Spectral gap of a quantum graph with nine vertices and 14 wires

The wires are AB, AD, AE, AH, BC, BE, CD, CI, DH, EF, EG, FG, FH, GH of length 1. The Hamiltonian is −d²/dx², with ψ continuous and outgoing slopes that add up to zero at each vertex, so λ₁ = 0. Bound the gap λ₂. Does an extra wire raise it or lower it?

Bounds are rounded outwards (lower ones down, upper ones up). Percentages and ratios come from the printed bounds.

Cutting CI disconnects the graph, so rearrangement compares it only with an interval of the same length 14 (Nicaise): λ₂ ≥ π²/196 ≥ 0.0503.

From above, take ψ linear on each wire, with A = 0, B = 2, C = 6, D = 2, E = −2, F = −4, G = −4, H = −2, I = 9.

wire | ℓ | ∫ψ′² | ∫ψ | ∫ψ²
AB | 1 | 4 | 1 | 4/3
AD | 1 | 4 | 1 | 4/3
AE | 1 | 4 | −1 | 4/3
AH | 1 | 4 | −1 | 4/3
BC | 1 | 16 | 4 | 52/3
BE | 1 | 16 | 0 | 4/3
CD | 1 | 16 | 4 | 52/3
CI | 1 | 9 | 15/2 | 57
DH | 1 | 16 | 0 | 4/3
EF | 1 | 4 | −3 | 28/3
EG | 1 | 4 | −3 | 28/3
FG | 1 | 0 | −4 | 16
FH | 1 | 4 | −3 | 28/3
GH | 1 | 4 | −3 | 28/3
all | 14 | 105 | −1/2 | 153

With its mean removed, λ₂ ≤ 105/(153 − (−1/2)²/14) = 5880/8567 ≤ 0.6864.

On all such functions, ∫ψ′² − 0.66∫ψ² has the diagonal (3.12, 2.34, 2.34, 2.34, 3.12, 2.34, 2.34, 3.12, 0.78) and the off-diagonals −1.11 for ℓ = 1. Of its pivots 3.12, 1.95, 1.71, 0.820, −1.17, 3.39, 3.39, 7.31, 0.044, one is negative, so these functions' gap exceeds 0.66. The rest of a general ψ vanishes at the vertices, adds its energy without a cross term, and costs at least π². By Cauchy–Schwarz, 1/λ₂ ≤ 1/0.66 + 1/π², so λ₂ ≥ 0.6186. Dividing the wires into equal elements, the same two arguments give:

length | nodes | lower | upper | width/upper | time
1 | 9 | 0.639 | 0.685 | 6.7% | 1 ms
1/2 | 23 | 0.646 | 0.658 | 1.8% | 1 ms
1/4 | 51 | 0.6478 | 0.6506 | 0.43% | 3 ms
1/8 | 107 | 0.64824 | 0.64892 | 0.10% | 6 ms

On a wire of length ℓ, a solution of energy k² is fixed by its end values, which allows an exact count. The number of levels below k² is Σ⌊kℓ/π⌋ plus the number of negative Gaussian pivots of the vertex matrix with diagonal Σ cot kℓ and off-diagonals −1/sin kℓ.

Here every kℓ is below π, so only the pivots count.

k | pivots, A to I | count
0.8052 | 3.84, 2.38, 2.08, 0.921, −2.19, 3.76, 3.69, 8.48, 4.1×10⁻⁵ | 1
0.80521 | 3.84, 2.38, 2.08, 0.921, −2.19, 3.76, 3.69, 8.48, −1.1×10⁻⁶ | 2

The count alone gives 0.648347 ≤ λ₂ ≤ 0.648364, and its lower bound is 13 times the first one.

An extra wire adds both a connection and some length. The same count is repeated for four of the 36 pairs of vertices, starting where the trial ψ differs most.

added | ℓ | trial ψ at its vertices | new λ₂ ≥ | new λ₂ ≤ | change of midpoint
FI | 1 | −4, 9 | 1.0918 | 1.0919 | +68%
FI | 3 | −4, 9 | 0.55653 | 0.55654 | −14%
FI | 8 | −4, 9 | 0.16257 | 0.16258 | −75%
DI | 1 | 2, 9 | 0.65108 | 0.65109 | +0.42%
DI | 3 | 2, 9 | 0.40271 | 0.40272 | −38%
DI | 8 | 2, 9 | 0.14648 | 0.14649 | −77%
BH | 1 | 2, −2 | 0.69669 | 0.69670 | +7.5%
BH | 3 | 2, −2 | 0.66077 | 0.66078 | +1.9%
BH | 8 | 2, −2 | 0.20188 | 0.20189 | −69%
EG | 1 | −2, −4 | 0.62616 | 0.62617 | −3.4%
EG | 3 | −2, −4 | 0.52254 | 0.52255 | −19%
EG | 8 | −2, −4 | 0.18553 | 0.18554 | −71%

Among these, the largest rise is 68%, for FI of length 1, and the largest fall is 77%, for DI of length 8.